A quantum dot of ten unit cubes in three layers

Layer 1:
· · ·
· · ·
A · ·

Layer 2:
B · ·
C D E
F G ·

Layer 3:
· · ·
H I J
· · ·

Layers are stacked along z, with x to the right and y up the page. Bound the lowest eigenvalue λ of the continuum −∇² in the union of A to J, with ψ = 0 on its surface. Is the seven-point finite-difference eigenvalue a bound here?

Bounds are rounded outwards (lower ones down, upper ones up). Gaps come from the printed bounds.

Enlarging the dot lowers λ, so the enclosing 3×3×3 box gives λ ≥ π²(1/9 + 1/9 + 1/9) ≥ 3.289. The ball of the same volume 10, with a radius just under 1.3366, lies lower too (Faber–Krahn), so λ ≥ π²/1.3366² ≥ 5.524. Along a wall-to-wall chord of length ℓ, the kinetic energy is at least π²/ℓ² per unit probability. Summed over the axis-parallel chords through a point, 1/ℓ² is 1/9 + 1/9 + 1/4 = 17/36 in C; 1/9 + 1/4 + 1/4 = 11/18 in D and F; 1/9 + 1/4 + 1 = 49/36 in E, H, I and J; 1/4 + 1/4 + 1 = 3/2 in G; 1/9 + 1 + 1 = 19/9 in B; 1/4 + 1 + 1 = 9/4 in A. So λ ≥ 17π²/36 ≥ 4.660.

A plane section, which costs at least its own lowest level (certified separately), can replace two of the chords. Each cube then pays for its section and for the chord normal to it.

normal | sections and their lower bounds | a cheapest cube | λ ≥
x | ABCFH 7.68; DGI 9.58; EJ 12.33 | C: 7.68 + π²/9 | 8.77
y | CDEHIJ 3.56; AFG 9.58; B 19.73 | C: 3.56 + π²/9 | 4.65
z | BCDEFG 4.47; HIJ 10.96; A 19.73 | C: 4.47 + π²/4 | 6.93

The inscribed 3×1×2 box CDEHIJ gives λ ≤ 49π²/36 ≤ 13.44. A better trial state mixes the normalized ground states of four boxes, each extended by zero: u₁ on CDEHIJ (3×1×2, level 13.44), u₂ on CDFG (2×2×1, level 14.81), u₃ on BCF (1×3×1, level 20.84) and u₄ on AF (1×1×2, level 22.21). Where they overlap, (∫uᵢuⱼ, ∫∇uᵢ·∇uⱼ) is (0.291, 1.77) for u₁u₂; (0.153, 0.718) for u₁u₃; (0.486, 6.54) for u₂u₃; (0.216, 1.61) for u₂u₄; (0.214, 2.89) for u₃u₄. These are rounded to the safe side, and ψ = 10u₁ + 7u₂ + u₃ + u₄ has ∫ψ² ≥ 205.056 and ∫|∇ψ|² ≤ 2494.78, so λ ≤ 12.17.

Hersch's method gives each shared face its own number p, and adds p∫ψ² over that face to the energy on one side and −p∫ψ² on the other, which changes nothing in total. Each cube then separates into intervals with these Robin coefficients at their ends (∞ at walls), and λ is at least the lowest cube's level. The table gives each interval's two coefficients and its ground state, with rounded constants and coordinates measured within the cube, and adds up the exact levels, each rounded down.

cube | x ends: ground state | y | z | level ≥
A | (∞, ∞): sin(πx) | (∞, ∞): sin(πy) | (∞, −3.1): sinh(3.09z) | 9.86 + 9.86 − 9.54 = 10.18
B | (∞, ∞): sin(πx) | (−3.1, ∞): sinh(3.09(1−y)) | (∞, ∞): sin(πz) | 9.86 − 9.54 + 9.86 = 10.18
C | (∞, 0.2): sin(1.69x) | (0.7, 3.1): sin(1.54(1−y) + 0.46) | (∞, 1.6): sin(2.20z) | 2.85 + 2.36 + 4.83 = 10.04
D | (−0.2, 1.9): sin(0.908(1−x) + 0.45) | (1.5, ∞): sin(2.17(1−y)) | (∞, 1.3): sin(2.12z) | 0.82 + 4.72 + 4.49 = 10.03
E | (−1.9, ∞): sinh(1.80(1−x)) | (∞, ∞): sin(πy) | (∞, 0.5): sin(1.84z) | −3.24 + 9.86 + 3.37 = 9.99
F | (∞, 0.3): sin(1.74x) | (∞, −0.7): sin(0.921y) | (3.1, ∞): sin(2.47(1−z)) | 3.03 + 0.84 + 6.09 = 9.96
G | (−0.3, ∞): sin(1.35(1−x)) | (∞, −1.5): sinh(1.29y) | (∞, ∞): sin(πz) | 1.82 − 1.66 + 9.86 = 10.02
H | (∞, −0.1): sin(1.50x) | (∞, ∞): sin(πy) | (−1.6, ∞): sinh(1.43(1−z)) | 2.26 + 9.86 − 2.04 = 10.08
I | (0.1, 1.3): cos(1.01x − 0.099) | (∞, ∞): sin(πy) | (−1.3, ∞): sinh(0.978(1−z)) | 1.01 + 9.86 − 0.96 = 9.91
J | (−1.3, ∞): sinh(0.978(1−x)) | (∞, ∞): sin(πy) | (−0.5, ∞): sin(1.17(1−z)) | −0.96 + 9.86 + 1.35 = 10.25

Hence λ ≥ 9.91, set by I, which beats the planes' 8.77. Subdividing tightens this. Each row below uses the optimal p on its grid for the lower bound, and Rayleigh–Ritz with piecewise triquadratic functions for the upper one. Graded parts grow as 1:3:5 from both ends.

parts per side | numbers p | functions | lower | upper | gap/upper | time
1 | 12 | 25 | 10.04 | 11.40 | 12% | 10 ms
2 equal | 168 | 387 | 10.36 | 11.19 | 7.4% | 30 ms
4 equal | 1632 | 4039 | 10.70 | 11.10 | 3.6% | 0.3 s
4 graded | 1632 | 4039 | 10.80 | 11.07 | 2.4% | 0.4 s
6 graded | 5832 | 14795 | 10.91 | 11.06 | 1.4% | 3.0 s

On a box, the seven-point Laplacian always underestimates λ. On this region it gives, in floating point:

spacing | inner points | eigenvalue | verdict
1/2 | 25 | 10.65 | too low
1/3 | 134 | 11.10 | too high
1/4 | 387 | 11.18 | too high
1/6 | 1565 | 11.18 | too high
1/8 | 4039 | 11.16 | too high

It errs on both sides, so it is no bound of either kind.